Two unequal rooms joined by one door

The hard box 0 < x < 6, 0 < y < 3 has a thin hard wall at x = 4, open for 0 < y < 2. Bound the lowest levels of the continuum −∇².

Bounds, including those on the lowest level's shift, are rounded outwards (lower ones down, upper ones up). Gaps, percentages and the shift come from the printed numbers.

Without the wall, the first levels are 5π²/36 = 1.371 and 2π²/9 = 2.193. With the door shut, the first is 25π²/144 = 1.7135. At energy E, the mode sin qy with q = mπ/3 has κ = √(q² − E), and with unit value at the wall and zero at both ends, its slope drops there by D = κ(coth 4κ + coth 2κ).

Weinstein's method lowers the levels by relaxing ψ = 0 on the wall to the single condition ∫gψ dy = 0. Take g = 6 on (2, 2.25) and 1 on (2.25, 3), so that G = ∫g sin qy dy = [6 cos(2q) − 5 cos(9q/4) − cos(3q)]/q. At E = 1.55:

m | κ | D | G | G²/D ≤
1 | 0.67333i | −1.247 | 1.4663 | −1.724
2 | 1.684 | 3.372 | −1.910 | 1.082
3 | 2.8844 | 5.769 | 1.103 | 0.211
4 | 3.9995 | 7.999 | 0.239 | 0.008
5 | 5.086 | 10.17 | −1.057 | 0.110
6 | 6.159 | 12.32 | 0.796 | 0.052
7 | 7.224 | 14.45 | 0.209 | 0.004
8 | 8.285 | 16.57 | −1.074 | 0.070
9 | 9.342 | 18.68 | 1.118 | 0.067
10 | 10.40 | 20.80 | −0.382 | 0.008

The later terms add at most 0.084, for a total of at most −0.028. A negative total means that the constraint removes the one level below E, so λ₁ ≥ 1.55. From above, let ψ solve −∇²ψ = Eψ in each room. Across the door it is piecewise linear, with 0 at the ends and 1 at 1 and 1 at 1.5. Its transform is F = [sin(q) + 2 sin(3q/2) − 2 sin(2q)]/q². At E = 1.58:

m | κ | D | F | F²D ≤
1 | 0.69525i | −1.717 | 1.0341 | −1.836
2 | 1.6753 | 3.355 | 0.5923 | 1.177
3 | 2.879 | 5.758 | −0.2026 | 0.237
4 | 3.9957 | 7.991 | −0.148 | 0.176
5 | 5.083 | 10.17 | 0.1045 | 0.112
7 | 7.222 | 14.44 | −0.0533 | 0.042
8 | 8.283 | 16.57 | 0.037 | 0.023
9 | 9.341 | 18.68 | 0.023 | 0.010
10 | 10.396 | 20.79 | −0.024 | 0.012
11 | 11.45 | 22.90 | −0.009 | 0.002

The modes that the table skips have F = 0. The later terms add at most 0.026, for a total of at most −0.019. This has the sign of ∫|∇ψ|² − Eψ², so λ₁ ≤ 1.58. With several functions of each kind the sums become matrices, whose negative eigenvalues count the levels. The first row below starts afresh, with a constant g on each piece of wall and a single hat function in each door, and later rows subdivide these, most finely near the wall's tips. Levels that the first row already fixes to within 0.05% are left out.

functions g, ψ | λ₁ | λ₂ | λ₄ | λ₅ | λ₁'s gap/shift | time
1, 1 | 1.521 to 1.605 | 2.39 to 2.63 | 4.895 to 4.938 | 5.483 to 5.538 | 55% | 0.1 s
3, 3 | 1.552 to 1.571 | 2.470 to 2.522 | 4.902 to 4.927 | 5.492 to 5.532 | 12% | 0.1 s
6, 6 | 1.5585 to 1.5630 | 2.486 to 2.499 | 4.903 to 4.907 | 5.495 to 5.502 | 2.9% | 0.1 s
13, 13 | 1.56032 to 1.56073 | 2.490 to 2.492 | 4.904 to 4.905 | 5.496 to 5.498 | 0.27% | 0.2 s

The shift of λ₁ from the shut room is 0.1527 to 0.1532, and the table divides by the first. That is 45% of what removing the wall would give, with 67% of it open.